Lehmann's bounds on three ¹A₁ levels of HeH₃³⁺ (triangle with a long tail, R = 1.5 bohr)

Two electrons move in the continuum around fixed nuclei: H(1), H(2) and He form an equilateral triangle of side R, and H(3) is a distance 2R beyond He, on the line from the triangle's centre, where R = 1.5. In atomic units Ĥ = h₁ + h₂ + 1/r₁₂, with h = −∇²/2 − 1/r_H(1) − 1/r_H(2) − 2/r_He − 1/r_H(3). Energies omit the nuclear repulsion, 1/1.5 + 2·2/1.5 + 2/3 + 2·1/4.364 ≈ 4.458. The point group is C2v, with H(1) at (0, 0.75, −1.38), H(2) at (0, −0.75, −1.38), He at (0, 0, −0.08) and H(3) at (0, 0, 2.92). In the sector ¹A₁ (totally symmetric), the levels are E₀ ≤ E₁ ≤ …, with each multiplet counted once. Enclose the lowest few together.

Energy bounds are rounded outwards (lower ones and ρ down, upper ones up), and certified gaps are rounded up. Heights above E₀ and their percentages come from the printed bounds.

The states of h below −0.579 are counted by the eigenvalues above 1 of its Birman–Schwinger kernel. Expanding that in 2024 Sturmians, with a bound on the rest, shows that eigenvalue number 31 is at most 0.978, so there are only 30: 13×a₁ + 7×b₂ + 7×b₁ + 3×a₂. Gaussian orbitals |i⟩ approximate those, and 5×a₁ + b₂ + 2×b₁ + a₂ more allow for correlation. Bounds on their residuals prove h ≥ Σ eᵢ|i⟩⟨i| − 0.579(1 − P), where P projects on all 39. These are the main ones used below, with their radius about the centre of charge, their mean inverse distance from each kind of centre (which shows where they sit) and their e:

orbital | √⟨r²⟩ | ⟨1/r_H(1)⟩ | ⟨1/r_He⟩ | ⟨1/r_H(3)⟩ | e
1a₁ | 0.923 | 0.76 | 1.92 | 0.31 | −3.729
2a₁ | 1.75 | 0.98 | 0.91 | 0.27 | −2.384
3a₁ | 2.6 | 0.33 | 0.55 | 0.79 | −1.727
4a₁ | 2.8 | 0.39 | 0.49 | 0.60 | −1.379
5a₁ | 3.2 | 0.49 | 0.47 | 0.25 | −1.157
6a₁ | 2.9 | 0.41 | 0.42 | 0.25 | −1.081

Without repulsion a configuration has its bare energy, the sum of its e. A state with an electron outside P is only known to lie above −3.729 − 0.579 = −4.308, a ceiling on every bound from these orbitals. Bazley's projection restores part of the repulsion: by Cauchy–Schwarz, 1/r₁₂ is at least the operator that is (Q r₁₂ Q)⁻¹ on a set Q of configurations and 0 elsewhere, so that replacement lowers every level.

Alone in Q, a configuration is lifted by 1/⟨r₁₂⟩, which is less than its true ⟨1/r₁₂⟩, while the others stay at their bare energies. The lowest few are:

sector | configuration | bare | ⟨r₁₂⟩ | bare + 1/⟨r₁₂⟩ | ⟨1/r₁₂⟩
¹A₁ | (1a₁)² | −3.729 − 3.729 = −7.458 | 1.116 | −6.56 | 1.21
¹A₁ | 1a₁ 2a₁ | −3.729 − 2.384 = −6.113 | 1.502 | −5.45 | 0.919
¹A₁ | 1a₁ 3a₁ | −3.729 − 1.727 = −5.456 | 2.693 | −5.08 | 0.498
¹A₁ | 1a₁ 4a₁ | −3.729 − 1.379 = −5.108 | 2.793 | −4.75 | 0.476
¹A₁ | 1a₁ 5a₁ | −3.729 − 1.157 = −4.886 | 2.879 | −4.54 | 0.475
¹A₁ | 1a₁ 6a₁ | −3.729 − 1.081 = −4.810 | 2.824 | −4.46 | 0.428
¹A₁ | (2a₁)² | −2.384 − 2.384 = −4.768 | 1.774 | −4.20 | 0.765

That projection supplies a ρ ≤ Eₙ. Take the lowest n Ritz functions ψ of K correlated Gaussians, with upper bounds λ and residuals r = (Ĥ − λ)ψ. If their matrix of (Ĥ − x)(Ĥ − ρ) has k negative eigenvalues, then at least k levels lie between x and ρ, so Eₙ₋ₖ > x. That is Lehmann's bound. Even with half its kinetic energy, h is certified to stay above −6.3. So with T the electrons' kinetic energy and any s > 0, Ĥ + c ≥ (T + s)/2 for c = 12.6 + s/2. Dividing the product by Ĥ + c gives a weighted bound, in which (ρ + c)μ takes the place of ‖r‖² when x is near λ, for a certified μ ≥ 2⟨r|(T + s)⁻¹|r⟩. For comparison, "one by one" estimates the gap from applying that to single functions from the top down, each taking as its ρ the better of the result for the level above and Bazley's bound on it.

¹A₁ has 18·19/2 (a₁⊗a₁) + 8·9/2 (b₂⊗b₂) + 9·10/2 (b₁⊗b₁) + 4·5/2 (a₂⊗a₂) = 262 configurations. With Q made from the lowest orbitals:

orbitals | size of Q | E₀ ≥ | E₁ ≥ | E₂ ≥ | E₃ ≥
1 | 1 | −6.563 | −6.113 | −5.456 | −5.108
2 | 3 | −6.542 | −5.456 | −5.411 | −5.108
3 | 4 | −6.538 | −5.456 | −5.408 | −5.108
4 | 5 | −6.534 | −5.456 | −5.408 | −5.108
6 | 12 | −6.512 | −5.405 | −5.063 | −4.886
9 | 21 | −6.510 | −5.387 | −5.062 | −4.810
13 | 38 | −6.503 | −5.380 | −5.052 | −4.708
30 | 153 | −6.494 | −5.371 | −5.047 | −4.697
34 | 198 | −6.485 | −5.362 | −5.044 | −4.692
39 | 262 | −6.445 | −5.326 | −5.032 | −4.676

Take n = 3, ρ = −4.676, s = 5 and c = 15.1. In brackets is each Ritz value's gap to its weighted lower bound, with both rounded outwards:

K | λ₀ | λ₁ | λ₂ | seconds
6 | −6.267 (3.851) | −5.143 (2.852) | −4.849 (2.430) | 0.5
12 | −6.345 (0.857) | −5.233 (1.488) | −4.948 (1.403) | 0.8
24 | −6.370 (0.114) | −5.265 (0.662) | −4.988 (0.654) | 2.0
48 | −6.377 (0.026) | −5.275 (0.095) | −5.007 (0.194) | 5.7
96 | −6.3790 (0.0036) | −5.278 (0.016) | −5.010 (0.032) | 17
192 | −6.37923 (0.00044) | −5.2786 (0.0021) | −5.0106 (0.0045) | 59

At K = 192, the certified gaps compare with the estimates from the matrix's diagonal alone:

level | ‖r‖²/(ρ − λ) | unweighted gap | μ(ρ + c)/(ρ − λ) | weighted gap | one by one
E₀ | 0.269/1.70323 ≈ 0.16 | 0.17 | 7.09×10⁻⁵·10.424/1.70323 ≈ 0.00043 | 0.00044 | 0.00063
E₁ | 0.274/0.6026 ≈ 0.45 | 0.73 | 0.000113·10.424/0.6026 ≈ 0.0020 | 0.0021 | 0.0043
E₂ | 0.333/0.3346 ≈ 1.0 | 0.72 | 0.000140·10.424/0.3346 ≈ 0.0044 | 0.0045 | 0.0044

level | leading configurations (uncertified) | best enclosure | height above E₀
E₀ | (1a₁)² 93% | [−6.37967, −6.37923] | —
E₁ | 1a₁ 2a₁ 85%, 1a₁ 3a₁ 6% | [−5.2807, −5.2786] | [1.09853, 1.10107] (±0.12%)
E₂ | 1a₁ 3a₁ 80%, 1a₁ 4a₁ 7% | [−5.0151, −5.0106] | [1.36413, 1.36907] (±0.18%)